A sum of squares for a compass model on an infinite chain of period three

Each site has a spin ½ with Pauli matrices X, Y, Z, and a string is a product of these. H is the sum of h over all shifts of the site numbers by multiples of 3. Enclose the ground-state energy per cell, e₀, for
  (a) h = 3Y₁Y₂ + 2X₂X₃ − Z₃Z₄
  (b) h = Y₁Y₂ + 4X₂X₃ + Z₃Z₄

Bounds are rounded outwards (lower ones down, upper ones up). Unless stated otherwise, percentages come from the rounded numbers as printed.

(a) Giving each term its own lowest eigenvalue, e₀ ≥ −6. The aim is to write the energy as a constant plus squares A†A, whose means cannot be negative. H is unchanged by shifts. Average the ground state over them, and write ≃ between operators that then have equal means. In A†A, two strings with real coefficients leave a cross term only if they commute, and a relative factor i reverses that. Take
  A₁ = 5 + 8X₂X₃ + 6iY₁Z₂X₃ − iZ₃X₄Y₅
    A₁†A₁ = 126 + 80X₂X₃ + 96Y₁Y₂ − 16X₂Y₃X₄Y₅
  A₂ = 2Z₃ − 3Z₄ + iX₂Y₃ + 2iX₄Y₅
    A₂†A₂ = 18 − 12Z₃Z₄ + 4X₂X₃ + 12Y₄Y₅ + 4X₂Y₃X₄Y₅ ≃ 18 − 12Z₃Z₄ + 4X₂X₃ + 12Y₁Y₂ + 4X₂Y₃X₄Y₅
Let W = A₁†A₁ + 4A₂†A₂, and compare it with the energy term by term:
operator | coefficient in W | in 48h
Y₁Y₂ | 96 + 4·12 = 144 | 144
X₂X₃ | 80 + 4·4 = 96 | 96
Z₃Z₄ | 4·(−12) = −48 | −48
X₂Y₃X₄Y₅ | −16 + 4·4 = 0 | 0
1 | 126 + 4·18 = 198 | 0
So 48h ≃ W − 198. As ⟨W⟩ ≥ 0, e₀ ≥ −33/8 = −4.125.

For an upper bound, take the state (unnormalized, with Z = 1 on ↑), repeated every three sites:
  3|↑↓↓⟩ − 4|↓↑↓⟩ + 2|↓↓↑⟩ on sites 1, 2 and 3, with ⟨Z₁⟩ = −11/29, ⟨Z₃⟩ = −21/29, ⟨Y₁Y₂⟩ = −24/29, ⟨X₂X₃⟩ = −16/29
A term's mean is the product of its parts' means in the blocks. This gives ⟨h⟩ = 3·(−24/29) + 2·(−16/29) − (−21/29)·(−11/29) = −3247/841 ≤ −3.8608.

Hence −4.125 ≤ e₀ ≤ −3.8608, a gap of 6.8% of the trial energy's depth below the spectrum's mean (at 0). A ring of 12 sites gives −4.014 (uncertified). Of the unrounded lower bound's slack in that ring, in shares rounded to add up, the squares in turn hold 40%, 60%.

(b) Term by term, e₀ ≥ −6. Average as before. Take
  A₁ = Z₃Z₄ − iY₁Z₂X₃
    A₁†A₁ = 2 + 2Y₁Z₂Y₃Z₄
  A₂ = 4X₂ + 4X₃ + iY₁Z₂ − iY₃Z₄
    A₂†A₂ = 34 + 32X₂X₃ + 8Y₁Y₂ + 8Z₃Z₄ − 2Y₁Z₂Y₃Z₄
Let W = A₁†A₁ + A₂†A₂:
operator | in W | in 8h
Y₁Y₂ | 8 | 8
X₂X₃ | 32 | 32
Z₃Z₄ | 8 | 8
Y₁Z₂Y₃Z₄ | 2 − 2 = 0 | 0
1 | 2 + 34 = 36 | 0
So 8h ≃ W − 36. Thus e₀ ≥ −9/2 = −4.5.

For an upper bound, take these blocks side by side, repeated every six sites:
  3|↑↑↑⟩ − 4|↑↓↓⟩ + 2|↓↑↓⟩ − |↓↓↑⟩ on sites 1, 2 and 3, with ⟨Z₁⟩ = 2/3, ⟨Z₃⟩ = ⟨Y₁Y₂⟩ = −1/3, ⟨X₂X₃⟩ = −14/15
  3|↑↑↑⟩ + 4|↑↑↓⟩ − 3|↑↓↑⟩ − 4|↑↓↓⟩ + |↓↑↓⟩ + |↓↓↓⟩ on sites 4, 5 and 6, with ⟨Z₄⟩ = 12/13, ⟨Z₆⟩ = ⟨Y₄Y₅⟩ = −4/13, ⟨X₅X₆⟩ = −12/13
The terms of h and of its shift by 3 give e₀ ≤ [−1/3 + 4·(−14/15) + (−1/3)·(12/13) − 4/13 + 4·(−12/13) + (−4/13)·(2/3)]/2 = −1673/390 ≤ −4.2897.

Hence −4.5 ≤ e₀ ≤ −4.2897, a gap of 4.9% of the trial energy's depth below the spectrum's mean (at 0). A ring of 12 sites gives −4.392. The squares hold 95%, 5%.